Cutting a sawtooth ring of 6 triangles into fragments: lower bounds in the extended Hubbard model

The 12 sites have one orbital each, and the 18 bonds are 1–2–3–4–5–6, 1–6, 1–7, 1–8, 2–7, 2–9, 3–9, 3–10, 4–10, 4–11, 5–11, 5–12, 6–8 and 6–12. The Hamiltonian is H = −t Σ hᵢⱼ + U Σ nᵢ↑nᵢ↓ + V Σ (nᵢ − 1)(nⱼ − 1), where hᵢⱼ = Σσ (c†ᵢσ cⱼσ + h.c.) hops along a bond. Here t = 1, U = 8 and V = 2 on the bonds, so energies are in units of t.

We bound E₀, the lowest energy of this finite lattice model with 11 electrons, using interacting pieces of at most five sites.

Bounds are rounded outwards (lower ones down, upper ones up). Gaps and percentages come from the printed numbers.

From above, the best determinant found gives −6.652 and a Lanczos vector of spin 1/2 over 731,808 determinants gives E₀ ≤ −8.923, with a hopping energy of −13.4. For a lower bound, put xᵢ = nᵢ − 1 and qᵢ = xᵢ²/2. Since Σxᵢ = −1, the on-site terms equal 8Σqᵢ − 4, and any multiple μ(Σxᵢ + 1) can be subtracted. If H is cut into pieces, E₀ is at least the sum of their lowest eigenvalues, each taken over all electron numbers N and spins S (Anderson's bound).

Start with the connected triples. Each term is shared equally among those of the 30 pieces that contain it. Here μ = −2.4, which leaves a constant of −1.6. Like pieces share a row.

piece | how many | N, S | energy ≥
−0.2(h₁₂ + h₂₃) + 0.8(q₁ + q₂ + q₃) + 0.24(x₁ + x₂ + x₃) + 0.4(x₁x₂ + x₂x₃) | 6 | 2, 0 | −0.362
−0.2h₁₂ − (1/3)(h₁₇ + h₂₇) + 0.8(q₁ + q₂) + 1.6q₇ + 0.24(x₁ + x₂) + 0.48x₇ + 0.4x₁x₂ + (2/3)(x₁x₇ + x₂x₇) | 6 | 2, 0 | −0.823
−0.2h₁₂ − (1/3)h₁₈ + 0.8(q₁ + q₂) + 1.6q₈ + 0.24(x₁ + x₂) + 0.48x₈ + 0.4x₁x₂ + (2/3)x₁x₈ | 12 | 2, 0 | −0.556
−(1/3)(h₁₇ + h₁₈) + 0.8q₁ + 1.6(q₇ + q₈) + 0.24x₁ + 0.48(x₇ + x₈) + (2/3)(x₁x₇ + x₁x₈) | 6 | 2, 0 | −0.707

So E₀ ≥ −1.6 − 6×0.362 − 6×0.823 − 12×0.556 − 6×0.707 = −19.624. The pieces' ground states disagree: ⟨h₁₂⟩ is 1.05 in {1, 2, 8} but 1.35 in {1, 2, 6} (the symmetry-averaged trial state has 0.56), and ⟨q₁⟩ is 0.241 in {1, 2, 6} but 0.388 in {1, 6, 12} (the trial state has 0.129). Moving a little of a term to the piece where it contributes the higher energy raises the sum.

The next table tunes the shares, then adds a free-electron piece that spans the whole graph (its minimum is −Σ|one-electron levels|), and then lets overlapping pieces trade terms Sᵢ·Sⱼ, xᵢxⱼ and longer hops that cancel in the sum. Each entry has its own tuned μ. A piece that lies inside a larger one is dropped.

pieces | how many | sites in each | equal | tuned | free piece | trades | gap/hopping energy | seconds
bonds | 18 | 2 | −32.49 | −30.48 | −17.84 | −17.84 | 67% | 0.2
stars (a site and its neighbours) | 6 | 5 | −10.72 | −9.87 | −9.87 | −9.86 | 7.0% | 0.9
connected triples | 30 | 3 | −18.92 | −11.93 | −11.81 | −11.81 | 22% | 0.9
triangles | 6 | 3 | −12.17 | −12.17 | −11.81 | −11.81 | 22% | 0.1
connected sets of four | 48 | 4 | −17.39 | −11.09 | −11.09 | −11.03 | 16% | 2.2

For the stars, the three steps remove 47%, 0% and 1% of the equal shares' gap.

Here is a whole certificate on the stars, with the shares from the column “tuned” rounded. Here μ = −1.2, which leaves a constant of −2.8. Copies are images under the symmetries of H. A piece's slack is its mean in the symmetry-averaged trial state less its bound.

piece | copies | N, S | energy ≥ | slack
−0.5(h₁₂ + h₂₃) − 0.3(h₁₇ + h₃₉) − 0.7(h₂₇ + h₂₉) + 1.2(q₁ + q₃) + 5.6q₂ + 4(q₇ + q₉) + 0.1(x₁ + x₃) + x₂ + 0.6(x₇ + x₉) + x₁x₂ + x₂x₃ + 0.8(x₁x₇ + x₃x₉) + 1.2(x₂x₇ + x₂x₉) | 6 | 5, 1/2 | −1.189 | 0.168

So E₀ ≥ −2.8 − 6×1.189 = −9.934. The best entry in the table of all the cuts gives −9.86 ≤ E₀ ≤ −8.923.